Testing ten moments of three boson modes

The a are boson annihilation operators. Does any state have these means?
  (a) ⟨a₂²⟩ = −1, ⟨a₁a₃⟩ = 0, ⟨a₁†a₁⟩ = 0.65, ⟨a₂†a₂⟩ = 0.75, ⟨a₃†a₃⟩ = 0.05, ⟨a₁²a₃²⟩ = 0.3, ⟨a₁a₂²a₃⟩ = 0.6, ⟨a₂†²a₂²⟩ = 0.7, ⟨a₂†²a₁a₃⟩ = −0.9, ⟨a₁†a₃†a₁a₃⟩ = 0.15
  (b) ⟨a₂²⟩ = 0.2, ⟨a₁a₃⟩ = −0.3, ⟨a₁†a₁⟩ = 0.65, ⟨a₂†a₂⟩ = 0, ⟨a₃†a₃⟩ = 0.15, ⟨a₁²a₃²⟩ = 0.6, ⟨a₁a₂²a₃⟩ = 0.6, ⟨a₂†²a₂²⟩ = 0.1, ⟨a₂†²a₁a₃⟩ = −0.4, ⟨a₁†a₃†a₁a₃⟩ = 0.35
  (c) ⟨a₂²⟩ = 0.4, ⟨a₁a₃⟩ = 0.3, ⟨a₁†a₁⟩ = 0.15, ⟨a₂†a₂⟩ = 1.1, ⟨a₃†a₃⟩ = 0, ⟨a₁²a₃²⟩ = 0.2, ⟨a₁a₂²a₃⟩ = −0.4, ⟨a₂†²a₂²⟩ = 0, ⟨a₂†²a₁a₃⟩ = −0.2, ⟨a₁†a₃†a₁a₃⟩ = 0.1
  (d) ⟨a₂²⟩ = 0.1, ⟨a₁a₃⟩ = −0.4, ⟨a₁†a₁⟩ = 0.16, ⟨a₂†a₂⟩ = 1.64, ⟨a₃†a₃⟩ = 0.36, ⟨a₁²a₃²⟩ = 0.5, ⟨a₁a₂²a₃⟩ = 0.1, ⟨a₂†²a₂²⟩ = 1.44, ⟨a₂†²a₁a₃⟩ = 0, ⟨a₁†a₃†a₁a₃⟩ = 0.2

(a) For A = x₁ + x₂·a₁†a₃† + x₃·a₁a₃ + x₄·a₂†² with real x, every state has ⟨A†A⟩ = xᵀMx ≥ 0. Here Mᵢⱼ is the real part of ⟨Oᵢ†Oⱼ⟩, for the operators O in A. The given means are real, so the adjoint of each operator has the same mean:
  M₁₁ = 1; M₁₂ = ⟨a₁a₃⟩; M₁₃ = ⟨a₁a₃⟩; M₁₄ = ⟨a₂²⟩
  M₂₂ = 1 + ⟨a₁†a₁⟩ + ⟨a₃†a₃⟩ + ⟨a₁†a₃†a₁a₃⟩; M₂₃ = ⟨a₁²a₃²⟩; M₂₄ = ⟨a₂†²a₁a₃⟩
  M₃₃ = ⟨a₁†a₃†a₁a₃⟩; M₃₄ = ⟨a₁a₂²a₃⟩
  M₄₄ = 2 + 4⟨a₂†a₂⟩ + ⟨a₂†²a₂²⟩
With the given numbers, M = [[1, 0, 0, −1], [0, 1.85, 0.3, −0.9], [0, 0.3, 0.15, 0.6], [−1, −0.9, 0.6, 5.7]]. No principal 2 × 2 minor is negative. Completing squares,
  20xᵀMx = 20(x₁ − x₄)² + 3(2x₂ + x₃ + 4x₄)² + (2/23)(−21x₂ + 23x₄)² − (307/23)x₂².

The squared forms are independent, so a negative coefficient makes xᵀMx negative for some x, and no state has these means. For example, A = 1 − 4a₁a₃ + a₁†a₃† + a₂†² demands 4 − 6⟨a₁a₃⟩ + ⟨a₁†a₁⟩ + 2⟨a₂²⟩ + 4⟨a₂†a₂⟩ + ⟨a₃†a₃⟩ − 8⟨a₁a₂²a₃⟩ + 2⟨a₂†²a₁a₃⟩ − 8⟨a₁²a₃²⟩ + 17⟨a₁†a₃†a₁a₃⟩ + ⟨a₂†²a₂²⟩ ≥ 0, but 4 + 0.65 + 2·(−1) + 4·0.75 + 0.05 − 8·0.6 + 2·(−0.9) − 8·0.3 + 17·0.15 + 0.7 = −0.05.

(b) With the given numbers, M = [[1, −0.3, −0.3, 0.2], [−0.3, 2.15, 0.6, −0.4], [−0.3, 0.6, 0.35, 0.6], [0.2, −0.4, 0.6, 2.1]]. Completing squares,
  20xᵀMx = (1/7)(−6x₁ + 12x₂ + 7x₃ + 12x₄)² + (50/21)(2x₁ − 4x₂ + 3x₄)² + (1/12)(8x₁ + 35x₂)² − (471/4)x₂².

No state has these means: A = 1 + 3a₁a₃ − a₁†a₃† − a₂†² demands 4 + 4⟨a₁a₃⟩ + ⟨a₁†a₁⟩ − 2⟨a₂²⟩ + 4⟨a₂†a₂⟩ + ⟨a₃†a₃⟩ − 6⟨a₁a₂²a₃⟩ + 2⟨a₂†²a₁a₃⟩ − 6⟨a₁²a₃²⟩ + 10⟨a₁†a₃†a₁a₃⟩ + ⟨a₂†²a₂²⟩ ≥ 0, but 4 + 4·(−0.3) + 0.65 − 2·0.2 + 0.15 − 6·0.6 + 2·(−0.4) − 6·0.6 + 10·0.35 + 0.1 = −1.2.

(c) With the given numbers, M = [[1, 0.3, 0.3, 0.4], [0.3, 1.25, 0.2, −0.2], [0.3, 0.2, 0.1, −0.4], [0.4, −0.2, −0.4, 6.4]]. Completing squares,
  20xᵀMx = 2(3x₁ + 2x₂ + x₃ − 4x₄)² + 2(x₁ − 3x₂ + 16x₄)² − (x₂ − 108x₄)² + 11248x₄².

No state has these means: A = 2 − 7a₁a₃ + a₁†a₃† − a₂†² demands 7 − 24⟨a₁a₃⟩ + ⟨a₁†a₁⟩ − 4⟨a₂²⟩ + 4⟨a₂†a₂⟩ + ⟨a₃†a₃⟩ + 14⟨a₁a₂²a₃⟩ − 2⟨a₂†²a₁a₃⟩ − 14⟨a₁²a₃²⟩ + 50⟨a₁†a₃†a₁a₃⟩ + ⟨a₂†²a₂²⟩ ≥ 0, but 7 − 24·0.3 + 0.15 − 4·0.4 + 4·1.1 + 14·(−0.4) − 2·(−0.2) − 14·0.2 + 50·0.1 = −0.25.

(d) With the given numbers, M = [[1, −0.4, −0.4, 0.1], [−0.4, 1.72, 0.5, 0], [−0.4, 0.5, 0.2, 0.1], [0.1, 0, 0.1, 10]]. Completing squares,
  50xᵀMx = (1/86)(−20x₁ + 86x₂ + 25x₃)² + (5/4042)(−244x₁ + 47x₃ + 86x₄)² + (15/72286)(97x₁ + 1538x₄)² − (46525/1538)x₁².

No state has these means: A = 1 + 3a₁a₃ − a₁†a₃† demands 2 + 4⟨a₁a₃⟩ + ⟨a₁†a₁⟩ + ⟨a₃†a₃⟩ − 6⟨a₁²a₃²⟩ + 10⟨a₁†a₃†a₁a₃⟩ ≥ 0, but 2 + 4·(−0.4) + 0.16 + 0.36 − 6·0.5 + 10·0.2 = −0.08.